Sums of squares for the gap of a 5-state chain with a matrix-product ground state

On an infinite chain with the states |0⟩, |1⟩, |2⟩, |3⟩, |4⟩, Ω has amplitudes ⋯A(s₁)A(s₂)⋯, where
A(0) = [[1,0,0], [0,1,0], [0,0,2]]
A(1) = [[2,0,0], [0,−1,0], [0,0,−1]]
A(2) = [[0,1,0], [0,0,2], [1,0,0]]
A(3) = [[0,1,0], [0,0,−1], [−1,0,0]]
A(4) = [[0,0,1], [−1,0,0], [0,1,0]]
In H = Σhᵢ, each h projects 2 adjacent sites on the kernel of their density matrix in Ω. Bound the bulk gap Δ.

All bounds are rounded outwards (lower ones down, upper ones up). The percentage width comes from the printed bounds, as does the percentage after “at least”, which is rounded down.

The entries of A(s₁)A(s₂) give the 2-site states that occur in Ω:
(1,1): |00⟩ + 2|01⟩ + 2|10⟩ + 4|11⟩ − |24⟩ − |34⟩ + |42⟩ − |43⟩
(1,2): |02⟩ + |03⟩ + 2|12⟩ + 2|13⟩ + |20⟩ − |21⟩ + |30⟩ − |31⟩ + |44⟩
(1,3): |04⟩ + 2|14⟩ + 2|22⟩ − |23⟩ + 2|32⟩ − |33⟩ + 2|40⟩ − |41⟩
(2,1): −|04⟩ + |14⟩ + 2|22⟩ − 2|23⟩ − |32⟩ + |33⟩ − |40⟩ − 2|41⟩
(2,2): |00⟩ − |01⟩ − |10⟩ + |11⟩ + 2|24⟩ − |34⟩ − |42⟩ − |43⟩
(2,3): 2|02⟩ − |03⟩ − 2|12⟩ + |13⟩ + 4|20⟩ − 2|21⟩ − 2|30⟩ + |31⟩ − |44⟩
(3,1): 2|02⟩ − 2|03⟩ − |12⟩ + |13⟩ + |20⟩ + 2|21⟩ − |30⟩ − 2|31⟩ − |44⟩
(3,2): 2|04⟩ − |14⟩ + |22⟩ + |23⟩ − |32⟩ − |33⟩ + |40⟩ − |41⟩
(3,3): 4|00⟩ − 2|01⟩ − 2|10⟩ + |11⟩ + |24⟩ − |34⟩ + 2|42⟩ − |43⟩
They span 9 of 25 dimensions. Products of length 2 span all 3×3 matrices and 3 sites have exactly 9 zero-energy states. So on any longer stretch those differ only by their end indices, and Ω is the infinite chain's only one. The range of h, split into the parts P that it does not mix, is the orthogonal complement, spanned by these vectors:
P₁: |01⟩ − |10⟩; |34⟩ − |43⟩; |00⟩ + |01⟩ + |10⟩ − |11⟩ + |24⟩; |01⟩ − 2|11⟩ − |24⟩ − 3|34⟩ − 2|43⟩; 2|00⟩ − |01⟩ + |11⟩ − 2|24⟩ + 2|34⟩ − 3|42⟩ + |43⟩
P₂: |02⟩ − |13⟩ + |44⟩; |02⟩ + |03⟩ + |21⟩ + |31⟩; |03⟩ + |12⟩ − |13⟩ + |20⟩ + |21⟩ − |30⟩; 2|03⟩ − |12⟩ − |31⟩ − |44⟩; |03⟩ + |13⟩ − |20⟩ − 2|30⟩; |12⟩ − |13⟩ − |21⟩ − |31⟩ − 2|44⟩
P₃: |22⟩ − |33⟩ − |40⟩ + |41⟩; |23⟩ + |32⟩ − |40⟩ − |41⟩; |04⟩ − |14⟩ − |23⟩ + |32⟩ − |40⟩; |04⟩ + |14⟩ + |23⟩ + 2|33⟩; |04⟩ + 2|14⟩ − |22⟩ − |32⟩ − |33⟩ − |40⟩

The transfer map E(X) = ΣA(s)XA(s)ᵀ is [[5,2,1], [1,2,5], [2,1,5]] on X₁₁,X₂₂,X₃₃ and [[−1,1,−1], [−1,3,3], [0,1,0]] on X₁₂,X₂₃,X₃₁ (likewise transposed). From (x − 2)²(x − 8)(x³ − 2x² − 5x − 4)² = 0 its top eigenvalue is λ = 8, with left eigenvector L = diag(13, 7, 16) and right R = diag(1, 1, 1). The next in modulus is 3.66, so the correlation length is 1.28.

One site has density matrix [[84,−13,0,0,0], [−13,75,0,0,0], [0,0,57,−17,0], [0,0,−17,36,0], [0,0,0,0,36]]/288. A single mode Σₓe^(ikx)(Oₓ − ⟨O⟩)Ω is orthogonal to Ω, so Δ is at most its energy f/S, where f and S are the Fourier sums over all x of ⟨O₀†HOₓ⟩ and of the connected Cₓ = ⟨O₀†Oₓ⟩. Cₓ and S come from unrounded values. The 9 best distinct bounds from the |s⟩⟨t|, with k the best multiple of π/2 or π/3 for each O:
O | ⟨O⟩ | C₀, C₁, C₂ | f | k | S | Δ ≤
|0⟩⟨0| | 7/24 | 119/576, 5/144, 13/1152 | 0.2888 − 0.008852 cos k | 0 | 533/1728 | 0.908
|0⟩⟨1| | −13/288 | 0.258, 0.0513, 29/1296 | 0.347 + 0.0309 cos k | 0 | 0.429 | 0.881
|0⟩⟨2| | 0 | 19/96, 101/2304, 175/9216 | 0.232 + 0.0247 cos k | 0 | 0.356 | 0.722
|0⟩⟨3| | 0 | 1/8, 59/2304, 3/512 | 0.1506 + 0.03501 cos k | 0 | 0.1999 | 0.929
|0⟩⟨4| | 0 | 1/8, 65/2304, 37/2048 | 0.141 + 0.0142 cos k | 0 | 59/240 | 0.632
|1⟩⟨0| | −13/288 | 0.290, 0.0513, 29/1296 | 0.3800 + 0.01427 cos k | 0 | 0.4605 | 0.857
|1⟩⟨1| | 25/96 | 0.193, 299/9216, 0.0134 | 0.2266 + 0.0009213 cos k | 0 | 0.2979 | 0.764
|2⟩⟨0| | 0 | 7/24, 101/2304, 175/9216 | 0.2906 − 0.005851 cos k | 0 | 0.4494 | 0.634
|4⟩⟨0| | 0 | 7/24, 65/2304, 37/2048 | 0.3695 + 0.004693 cos k | 0 | 33/80 | 0.908
Optimizing a plane wave of one tensor B that replaces the A's on 1, 2, 3 sites (36, 180, 900 parameters, 5 s) gives Δ ≤ 0.131, 0.113, 0.111 at k = 0.

Lower bounds. Let εₘ be the least nonzero level of m consecutive terms with open ends. Terms more than 1 apart commute, so their products are ≥ 0, and ‖h‖ ≤ 1. Squaring the block and adding its translates, as Knabe did, then gives Δ ≥ (mεₘ − 1)/(m − 1), which no length below makes positive. More flexibly, a semidefinite program makes Σᵢⱼhᵢhⱼ/(m − |i − j|) − γΣhᵢ/m + Y⊗1 − 1⊗Y ≥ 0 on the block, where Y acts on the excited states of m − 1 terms, within each class of strings that they connect. Over all translates Y cancels and only distant products are missing, so H² ≥ γH and Δ ≥ γ.
m | largest matrix | εₘ ≥ | unknowns in Y | γ | seconds
2 | 42 | 0.1503 | 51 | fails (≈ −0.35) | 0.06
3 | 209 | 0.1221 | 2301 | 0.0828 | 6

What mattered at m = 3. Each version of that inequality is limited by a worst block state (uncertified), whose products at distance 0, 1, … add up to about the best γ, in units of its energy. With Y = 0 it has 36, 52, 12% of its energy on successive terms, whereas Y forces equal shares.
version | % of its energy in the leading parts of h | products by distance | γ
Y = 0 | P₃: 44, P₁: 40, P₂: 16 | 1.000, −1.324, 0.034 | none
no products beyond distance 1 | P₃: 35, P₁: 33, P₂: 32 | 1.000, −1.114 | none
full | P₂: 40, P₃: 32, P₁: 28 | 1.0000, −0.9985, 0.0813 | 0.0828
The best trial state puts 29, 39, 32% of its energy in P₁, P₂, P₃.

So 0.0828 ≤ Δ ≤ 0.111, a width of 25% of the upper bound. The level ε₃ exceeds Δ by at least 10%. A ring of 6 sites has gap 0.107 (uncertified).